A strict-correlation bound on the ground state of two electrons hopping on 6 sites of a kagome lattice

A finite lattice model has two spin-polarized electrons, at most one per site. Along two unit vectors at 60°, the sites are A (1,0), B (1,1), C (2,1), D (1,2), E (0,3), F (1,3):

  A
   B C
    D
   E F

The softened Coulomb pair energy 300/√(r² + 4) is rounded to w = 134, 113, 106, 90, 83 at squared distances r² = 1, 3, 4, 7, 9. With n_i counting the particles on site i, the Hamiltonian is Ĥ = T + W, where W is the total repulsion and T hops with amplitude −t = −30 along the bonds AB, BC, BD, CD, DE, DF, EF. E₀ is its lowest eigenvalue.

Bounds are rounded outwards (lower ones down, upper ones up). Gaps come from the printed numbers.

The pair energies are
    B   C   D   E   F
A 134 113 106  90  83
B     134 134 113 106
C         134 106 113
D             134 134
E                 134

Upper bounds. Without hopping, the best configuration (list of occupied sites) is AF, with repulsion 83, so E₀ ≤ 83. A trial vector from diagonalizing 15 states gives E₀ ≤ −4.41, with ⟨n⟩ = A 0.39, B 0.40, C 0.18, D 0.28, E 0.36, F 0.39. Gaps are relative to the 87.41 that hopping gains.

Lower bounds. For any potential u, Ĥ = (T + Σ u_i n_i) + (W − Σ u_i n_i). The first part describes free fermions, and is at least the sum of its lowest filled levels, which are rounded down here. The second is classical, and is at least its minimum over the 15 configurations.
1. Take u = 0. The filled levels sum to −78.86 − 36.90 = −115.76. The classical minimum is 83, at AF. So E₀ ≥ −32.76 (gap 32%).
2. Take the mean field of the trial occupations, Σ_{j≠i} w_ij ⟨n_j⟩, rounded and shifted: u = (0, 28, 49, 52, 21, 13). The filled levels sum to −46.24 − 20.22 = −66.46. The classical minimum is 134 − 101 = 33, at CD. So E₀ ≥ −33.46 (gap 33%).
3. Maximize over u, which is Kohn–Sham theory with the strictly correlated functional, and round: u = (0, 23, 16, 39, 23, 16). The filled levels sum to −54.01 − 21.32 = −75.33. The classical minimum is 106 − 39 = 67, at AD (tied with AE, AF, BE, BF and CE). So E₀ ≥ −8.33 (gap 4.5%).

Before u is rounded, mixtures of the free ground states and of the classical minima share one density, A 0.39, B 0.39, C 0.22, D 0.30, E 0.32, F 0.38 (uncertified). The determinant of the filled levels is itself a trial state, with energy at most −3.3. The gap of 3.92 has two sources: the trial vector lies 0.74 above step 3's sum of levels and 3.18 above its classical minimum. Eight of the vector's likeliest configurations are
configuration | repulsion W | Σu | W − Σu above its minimum | probability
BF | 106 | 39 | 0 | 0.159
BE | 113 | 46 | 0 | 0.141
AF | 83 | 16 | 0 | 0.135
AE | 90 | 23 | 0 | 0.117
AD | 106 | 39 | 0 | 0.110
BD | 134 | 62 | 5 | 0.082
CE | 106 | 39 | 0 | 0.070
CF | 113 | 32 | 14 | 0.067

Changing the hopping, with u optimized anew and each gap relative to that hopping's gain:
t | E₀ ≥, with u = 0 | E₀ ≥, best u | E₀ ≤ | gap
3 | 71.4 | 80.8558 | 80.8775 | 1.0%
8 | 52.1 | 69.97 | 70.72 | 6.1%
30 | −32.8 | −8.33 | −4.41 | 4.5%
80 | −225.7 | −199.19 | −195.28 | 1.4%
300 | −1074.6 | −1047.02 | −1043.33 | 0.33%